Four estimates tested against bounds for the Bose–Hubbard model on a graph of eight sites and eight bonds

The bonds ⟨ij⟩ are 1–2, 2–3, 2–4, 3–5, 3–6, 4–6, 4–7, 6–8. N bosons have H = −Σ t(bᵢ†bⱼ + bⱼ†bᵢ) + Σ U nᵢ(nᵢ − 1)/2. On which side of the lowest eigenvalue E₀ do the usual estimates from three moments of a state φ fall?
  (a) N = 2; t = 3; U = 8; φ is spread over all configurations
  (b) N = 2; t = 1; U = 20; φ is spread over all configurations

Bounds are rounded outwards (lower ones down, upper ones up), while estimates and Ritz values are rounded to the nearest. Percentages come from the rounded numbers as printed.

(a) Use the symmetric wavefunction ψ of the N positions, labelled by the sites' occupations. A hop from a site with n bosons then carries a factor n. No off-diagonal element is positive, so by Perron–Frobenius some ground state is nonnegative and has every symmetry. Up to the site permutations (1 5 8 7)(2 3 6 4) and (1 8)(2 6), the amplitudes (with their weights) are ψ₁ on 20000000 (4), ψ₂ on 11000000 (8), ψ₃ on 10100000 (16), ψ₄ on 10001000 (8), ψ₅ on 10000100 (8), ψ₆ on 10000001 (4), ψ₇ on 02000000 (4), ψ₈ on 01100000 (8), ψ₉ on 01000100 (4). The weight w counts the configurations that share an amplitude, times N!/Π nᵢ!. H is symmetric for the squared norm Σ wψ², and ⟨H⟩ = Σ wψ(Hψ)/Σ wψ². On the amplitudes, H acts as
  (Hψ)₁ = 8ψ₁ − 6ψ₂
  (Hψ)₂ = −3ψ₁ − 6ψ₃ − 3ψ₇
  (Hψ)₃ = −3ψ₂ − 3ψ₄ − 3ψ₅ − 3ψ₈
  (Hψ)₄ = −6ψ₃
  (Hψ)₅ = −6ψ₃ − 3ψ₆ − 3ψ₉
  (Hψ)₆ = −6ψ₅
  (Hψ)₇ = −6ψ₂ + 8ψ₇ − 12ψ₈
  (Hψ)₈ = −6ψ₃ − 6ψ₇ − 6ψ₉
  (Hψ)₉ = −6ψ₅ − 12ψ₈

φ = (1, 1, 1, 1, 1, 1, 1, 1, 1) has Hφ = (2, −12, −12, −6, −12, −6, −10, −18, −18) and H²φ = (88, 96, 144, 72, 144, 72, 208, 240, 288). Its means of H, H² and H³ are −704/64, 9344/64, −118784/64, so its energy is η = −11, with variance σ² = 25 and third central moment κ = 300. In the span of φ and Hφ, the Ritz values are η + y ± √(y² + σ²) with y = κ/(2σ²), here −5 ± √(36 + 25) ≈ −12.810, 2.810, and φ's squared overlap with the lower state is p = [1 + y/√(y² + σ²)]/2 ≈ 0.884.

For any positive ψ, the lowest level is a weighted average of the entry-by-entry ratios Hψ/ψ, as the overlap of ψ with that nonnegative ground state shows. So the least ratio is a lower bound (Barta), while ⟨H⟩ is an upper bound. ψ = (6, 20, 24, 11, 26, 12, 34, 51, 57) gives Hψ = (−72, −264, −324, −144, −351, −156, −460, −690, −768), with ratios of about −12, −13.2, −13.5, −13.09, −13.5, −13, −13.53, −13.53, −13.47. The least gives E₀ ≥ −230/17 ≥ −13.5295, and ⟨H⟩ = (−1728 − 42240 − 124416 − 12672 − 73008 − 7488 − 62560 − 281520 − 175104)/(144 + 3200 + 9216 + 968 + 5408 + 576 + 4624 + 20808 + 12996) ≤ −13.4749.

Hence −13.5295 ≤ E₀ ≤ −13.4749, a gap of 0.41% of the trial energy's depth below the best unsymmetrized configuration (at 0). Numerically (uncertified) E₀ ≈ −13.4762, so the lower bound has 98% of the slack.

Set against that enclosure, the estimates from φ (with the Ritz values and p unrounded) are
  Weinstein, η − σ: −16.000, below E₀
  Temple, η − σ²/(β − η) with the upper Ritz value for β: −12.810, above E₀
  Davidson, which multiplies the lower Ritz value's gain on η by 2 − p: −13.020, above E₀
  connected moments, η − σ⁴/κ: −13.083, above E₀
Temple's formula has returned the lower Ritz value, an upper bound: it needs a β that is at most the second level.

(b) Now
  (Hψ)₁ = 20ψ₁ − 2ψ₂
  (Hψ)₂ = −ψ₁ − 2ψ₃ − ψ₇
  (Hψ)₃ = −ψ₂ − ψ₄ − ψ₅ − ψ₈
  (Hψ)₄ = −2ψ₃
  (Hψ)₅ = −2ψ₃ − ψ₆ − ψ₉
  (Hψ)₆ = −2ψ₅
  (Hψ)₇ = −2ψ₂ + 20ψ₇ − 4ψ₈
  (Hψ)₈ = −2ψ₃ − 2ψ₇ − 2ψ₉
  (Hψ)₉ = −2ψ₅ − 4ψ₈

φ = (1, 1, 1, 1, 1, 1, 1, 1, 1) has Hφ = (18, −4, −4, −2, −4, −2, 14, −6, −6) and H²φ = (368, −24, 16, 8, 16, 8, 312, −8, 32). Its means of H, H² and H³ are −96/64, 3072/64, 42624/64, so η = −3/2, with σ² = 183/4 and κ = 3501/4. The Ritz values are 492/61 ± √(1361889/14884 + 183/4) ≈ −3.650, 19.781, and p ≈ 0.908.

ψ = (1, 12, 20, 10, 24, 12, 7, 36, 47) gives Hψ = (−4, −48, −82, −40, −99, −48, −28, −148, −192), with ratios of about −4, −4, −4.1, −4, −4.125, −4, −4, −4.11, −4.09. The least gives E₀ ≥ −33/8 = −4.125, and ⟨H⟩ = (−16 − 4608 − 26240 − 3200 − 19008 − 2304 − 784 − 42624 − 36096)/(4 + 1152 + 6400 + 800 + 4608 + 576 + 196 + 10368 + 8836) = −2248/549 ≤ −4.0947.

Hence −4.125 ≤ E₀ ≤ −4.0947, a gap of 0.74% of the trial energy's depth below the best unsymmetrized configuration (at 0). Numerically E₀ ≈ −4.0949, so the lower bound has over 99% of the slack.

Set against that enclosure, the estimates from φ (with the Ritz values and p unrounded) are
  Weinstein: −8.264, below E₀
  Temple: −3.650, above E₀
  Davidson: −3.847, above E₀
  connected moments: −3.891, above E₀